How much frustration a ferromagnet on the J₁–J₂–J₃ honeycomb lattice survives, J = (−1, −0.25, J₃)

Spins 1/2 sit on the infinite J₁–J₂–J₃ honeycomb lattice. Its 2D cell has two sites (A1, A2), and A2(−1,0) is A2 shifted by (−1,0) cells. Each cell's twelve bonds form three symmetry classes:
class 1, J₁ = −1: A1–A2, A1–A2(−1,0), A1–A2(0,−1) (first neighbours, making a connected net)
class 2, J₂ = −0.25: A1–A1(1,0), A1–A1(0,1), A1–A1(1,−1), A2–A2(1,0), A2–A2(0,1), A2–A2(1,−1) (second neighbours, making separate nets)
class 3, J₃ > 0: A1–A2(1,−1), A1–A2(−1,1), A1–A2(−1,−1) (third neighbours, making separate nets)
H = Σ J Sᵢ·Sⱼ counts each bond once, with ħ = 1. Bound J₃*, the largest J₃ at which the fully polarized state is a ground state.

Bounds are rounded outwards (lower ones down, upper ones up). Gaps and percentages come from the printed bounds.

Let p₁, p₂, p₃ average the singlet projector Π = 1/4 − S·S by class. A cell's energy exceeds the polarized state's by 3p₁ + 1.5 p₂ − 3J₃p₃. Three spins obey aΠ₁₂ + bΠ₂₃ ≥ Π₁₃/(1/a + 1/b) for a, b > 0, like conductances in series. The path A1–A2–A2(1,−1) spans a class-3 bond. Sharing each ferromagnetic coupling among that path's symmetry copies gives 1 to its one class-1 bond and 1/2 to its one class-2 bond. So J₃* ≥ 1/(1 + 2) = 1/3.

To test magnons of long wavelength, tilt the spins by small angles proportional to u = 0, 1 on A1, A2, growing by 0 and 3 per cell along the axes. A bond's Π is then proportional to (Δu)², and by class Σ(Δu)² is 2 × 1² + 2² = 6, 4 × 3² = 36 and 2 × 2² + 4² = 24. So J₃* ≤ (6 + 0.25 × 36)/24 = 5/8 = 0.625.

Each of these optimized states lies below the polarized one for J₃ over its entry, by interval arithmetic.
state | J₃* ≤
two magnons over 3000 nearby relative positions, with Bloch phases (0°, 0°) per cell | 0.616
three magnons over 9000 nearby relative positions, with Bloch phases (0°, 0°) per cell | 0.587
four magnons over 12000 nearby relative positions, with Bloch phases (0°, 0°) per cell | 0.566
14 unentangled spins, repeated by (3,−7) (1,0), with p₃ = 0.08 | 0.643

Spread the coefficients of 3p₁ + 1.5 p₂ − 3J₃p₃ over a cluster to make an operator W, perhaps with added terms whose weights cancel over equivalent places. If W ≥ 0, then summing its symmetry copies shows that no state lies below the polarized one, so J₃* ≥ J₃. Here are six of 50 clusters tried with tuned weights, each the best trade-off of bound and simplicity in its size range, except IV, picked as a weaker contrast:
I, a tetrahedron with one of its 20 neighbours: A1, A2, A1(1,0), A1(1,−1), A2(1,−2)
II, a triangle with five of its 16 neighbours: A1, A2, A1(1,0), A1(0,1), A2(0,1), A2(−1,1), A2(1,0), A2(−1,0)
III, a 5-site simplex with six of its 19 neighbours: A1, A2, A1(1,0), A2(0,−1), A2(1,−1), A1(1,−1), A1(0,1), A2(0,1), A2(−1,1), A1(1,1), A1(−1,1)
IV, a 6-site simplex with six of its 18 neighbours: A1, A2, A1(1,0), A2(0,−1), A1(1,−1), A2(1,−1), A1(0,1), A1(0,−1), A2(1,0), A2(−1,0), A1(2,−1), A2(1,−2)
V, A1 with its twelve neighbours: A1, A2, A2(−1,0), A2(0,−1), A2(1,−1), A2(−1,1), A2(−1,−1), A1(1,0), A1(−1,0), A1(0,1), A1(0,−1), A1(1,−1), A1(−1,1)
VI, A1 with its twelve neighbours and one further site: A1, A2, A2(−1,0), A2(0,−1), A2(−1,−1), A1(−1,0), A1(0,−1), A1(1,−1), A1(−1,1), A1(1,0), A1(0,1), A2(1,−1), A2(−1,1), A1(1,1)
The table has the best J₃ at which a search by Newton's method certified each, to 0.001, with the number of free weights in brackets.
cluster | sites | equal weights | tuned weights | added pair terms | added four-site terms | gap relative to 0.566 | seconds
I | 5 | 0.222 | 0.348 (2) | none free | none free | 39% | 0.2
II | 8 | 0.324 | 0.401 (9) | 0.401 (10) | 0.416 (43) | 27% | 1
III | 11 | 0.378 | 0.447 (16) | 0.452 (24) | not run | 20% | 5
IV | 12 | 0.308 | 0.382 (3) | none free | not run | 33% | 1
V | 13 | 0.407 | 0.460 (7) | 0.464 (10) | not run | 18% | 7
VI | 14 | 0.341 | 0.465 (24) | 0.467 (42) | not run | 17% | 29

At J₃ = 0.46, number the sites of V from 1 to 13 and share out these weights evenly:
Π, class 1, total 3: 1.98 over 1–2, 1–3, 1–4; 0.24 over 2–8, 2–10, 3–9, 3–13, 4–11, 4–12; 0.78 over 5–8, 5–12, 6–10, 6–13, 7–9, 7–11
Π, class 2, total 1.5: 0.88 over 1–8, 1–9, 1–10, 1–11, 1–12, 1–13; −0.15 over 2–3, 2–4, 3–4; 0.87 over 2–5, 2–6, 3–6, 3–7, 4–5, 4–7; −0.07 over 8–10, 9–13, 11–12; −0.03 over 8–12, 9–11, 10–13
Π, class 3, total −1.38: −0.81 over 1–5, 1–6, 1–7; −0.57 over 2–12, 2–13, 3–10, 3–11, 4–8, 4–9
Interval Cholesky factorization proves W ≥ 0.00087 outside the polarized multiplet, where it vanishes, so J₃* ≥ 0.46.

The best lower bound is the table's entry for VI with added pair terms, whose certificate isn't printed. So 0.467 ≤ J₃* ≤ 0.566. Cluster VI closes 57% of the distance from 1/3 to 0.566. The softest single magnon found would put the threshold at 0.625, which the state of four magnons proves too high by at least 0.059.